The ⁷F terms of g¹⁰ with Coulomb repulsion on a sphere: a test of Hund's first rule by pair counting

Ten electrons occupy the 18 states of one l = 4 shell, without spin–orbit coupling. With n_λ the number of pairs of orbital angular momentum λ,
H = 100 n₀ + 17 n₁ + 20 n₂ − 7 n₃ − n₄ − 17 n₅ − 6 n₆ − 18 n₇ + 20 n₈,
scaled and rounded from Coulomb repulsion on a sphere's surface, less its monopole part. Bound E, the lowest of the four ⁷F terms, and compare it with the term that Hund's rules pick.

Bounds are rounded outwards (lower ones down, upper ones up), the certificate's collected terms down, and the distance to Hund's term up. Gaps and percentages come from the printed numbers.

Hund's term ⁹G occurs once and contains the determinant with m = 4, …, −4 up and m = 4 down. That has n₀ = 1/9, n₁ = 10/3, n₂ = 5/9, n₃ = 70/9, n₄ = 1, n₅ = 110/9, n₆ = 13/9, n₇ = 50/3 and n₈ = 17/9, so E(⁹G) ≈ −455.22.

Minimizing ⟨H⟩ over mean n_λ ≥ 0, under conditions that every state obeys, bounds E from below. Of the 45 pairs, spin 3 makes Y = n₁ + n₃ + n₅ + n₇ = S(S + 1)/2 + 3·10·8/8 = 36 triplets. L = 3 fixes X = 2 n₁ + 6 n₂ + 12 n₃ + 20 n₄ + 30 n₅ + 42 n₆ + 56 n₇ + 72 n₈ at 12 + 10·8·20 = 1612. So E ≥ −672.0, at n₅ = 391/13, n₆ = 9 and n₇ = 77/13. The squares of the charge and spin multipoles of rank k ≤ 8 can't be negative: G_k = 10 + 2 Σ R_k n_λ ≥ 0 and G′_k = 30 + 2 (Σ_(λ odd) − 3 Σ_(λ even)) R_k n_λ ≥ 0, with the 6j symbol R_k = 9(−1)^λ{4 4 λ; 4 4 k}. The eight holes form pairs too. In a channel of w = 2λ + 1 (singlet) or 3(2λ + 1) (triplet) states, reordering the operators counts h_λ = n_λ + w(1 − 2·10/18) ≥ 0 of them, so n₀ ≥ 1/9, n₁ ≥ 1, n₂ ≥ 5/9, n₃ ≥ 7/3, n₄ ≥ 1, n₅ ≥ 11/3, n₆ ≥ 13/9, n₇ ≥ 5 and n₈ ≥ 17/9. With v particles unpaired (the seniority), the quasi-spin Casimir gives n₀ = (10 − v)(10 − v)/36. The levels divide into 2 with v = 6 and 2 with v = 8, so n₀ ≤ 4/9.

Each step imposes the violated condition that raises the bound most. Only the closest runners-up are named, and bounds come from the unrounded minima.
1. G₂ = 10 + (1540 n₀ + 1309 n₁ + 883 n₂ + 334 n₃ − 230 n₄ − 665 n₅ − 791 n₆ − 392 n₇ + 784 n₈)/770 is −28.2 there. Imposing G₂ ≥ 0 gives E ≥ −520.1, at n₃ ≈ 12.30, n₄ = 9, n₅ ≈ 1.64 and n₇ ≈ 22.05. In its place, G₆ (which was −12) would give −612.8, n₈ ≥ 17/9 would give −620.7 and G′₆ (which was −7.3) would give −638.4.
2. G₄ = 10 + (2002 n₀ + 1001 n₁ − 299 n₂ − 949 n₃ − 467 n₄ + 581 n₅ + 721 n₆ − 784 n₇ + 196 n₈)/1001 is −22.2 there. Imposing G₄ ≥ 0 gives E ≥ −435.8, at n₁ = 391/90, n₃ ≈ 10.01, n₅ ≈ 4.12, n₆ = 9 and n₇ ≈ 17.53. In its place, n₈ ≥ 17/9 would give −483.6, n₁ ≥ 1 would give −504.9 and n₅ ≥ 11/3 would give −505.4.
3. Imposing n₀ ≥ 1/9 gives E ≥ −428.8, at n₀ = 1/9, n₁ ≈ 4.20, n₃ ≈ 10.03, n₅ ≈ 4.21, n₆ = 80/9 and n₇ ≈ 17.57. In its place, n₈ ≥ 17/9 would give −431.8.
4. Imposing n₈ ≥ 17/9 gives E ≥ −424.8, at n₀ = 1/9, n₁ ≈ 2.31, n₃ ≈ 11.63, n₅ ≈ 7.60, n₆ = 7, n₇ ≈ 14.46 and n₈ = 17/9. In its place, G₃ (which was −9.1) would give −425.3.
5. Imposing n₂ ≥ 5/9 gives E ≥ −423.2, at n₀ = 1/9, n₁ ≈ 2.10, n₂ = 5/9, n₃ ≈ 11.07, n₅ ≈ 8.22, n₆ = 58/9, n₇ ≈ 14.62 and n₈ = 17/9. In its place, G₇ (which was −2.5) would give −423.6.
6. G₇ = 10 − (1430 n₀ − 572 n₁ − 364 n₂ + 728 n₃ − 560 n₄ + 260 n₅ − 76 n₆ + 13 n₇ − n₈)/715 is −2.1 there. Imposing G₇ ≥ 0 gives E ≥ −422.2, at n₀ = 1/9, n₁ ≈ 2.34, n₂ = 5/9, n₃ ≈ 9.79, n₄ ≈ 1.24, n₅ ≈ 8.83, n₆ ≈ 5.20, n₇ ≈ 15.04 and n₈ = 17/9. In its place, n₄ ≥ 1 would give −422.4.
Now all 25 hold. For a certificate, subtract the conditions with rounded multipliers, collect terms, and give all 45 pairs the lowest coefficient:
H ≥ H − 12.29 G₂ − 3.824 G₄ − 64.41 h₀ − 3.272 h₈ − 2.559 h₂ − 0.4784 G₇ + 12.39 (Y − 36) + 0.01184 (X − 1612)
≥ −616.292 + 4.318 n₀ + 4.313 n₁ + 4.317 n₂ + 4.313 n₃ + 4.317 n₄ + 4.313 n₅ + 4.317 n₆ + 4.313 n₇ + 4.317 n₈
≥ −616.292 + 45·4.313 ≥ −422.3. The unrounded certificate, which isn't printed, proves the stronger −422.2.

The best ⁷F vector in 24 determinants, with n_λ ≈ 0.18, 3.13, 1.02, 6.97, 2.25, 10.51, 3.54, 15.39, 2.01, gives E ≤ −396.6. Its excess of 25.7 over −422.3 comes from the certificate's terms (multiplier times value in the unrounded state), led by 3.824·2.51 for G₄ (37%), 12.29·0.678 for G₂ (32%), 64.41·0.0657 for h₀ (16%), 0.4784·3.61 for G₇ (7%) and 2.559·0.462 for h₂ (5%). The linear program (5 ms) leaves a gap of 44% of 58.7, that vector's distance to ⁹G. For O cubic in the fermion operators, O†O + OO† ≥ 0 has no three-body part. These T1 and T2 conditions (0.1 s) raise the bound to −410.3 (gap 23%).
So 44.9 ≤ E − E(⁹G) ≤ 58.7, with the lower bound from the run with T1 and T2, whose own certificate isn't printed. The ⁷F terms obey Hund's first rule, as is proved from step 2 on.

Lower and upper bounds on the lowest term of each of these types, measured from ⁹G:
term | how many | linear program | + T1, T2 | at most
⁷P | 2 | 33.1 | 46.9 | 91.1
⁷D | 2 | 33.1 | 45.6 | 76.5
⁷F | 4 | 33.0 | 44.9 | 58.7
⁷G | 3 | 32.9 | 44.7 | 70.9
⁷H | 4 | 32.9 | 45.1 | 64.4
⁷I | 3 | 33.0 | 45.7 | 65.8
⁷K | 3 | 33.4 | 46.3 | 74.5
⁷L | 2 | 33.9 | 47.1 | 75.3
⁷M | 2 | 34.5 | 48.0 | 73.7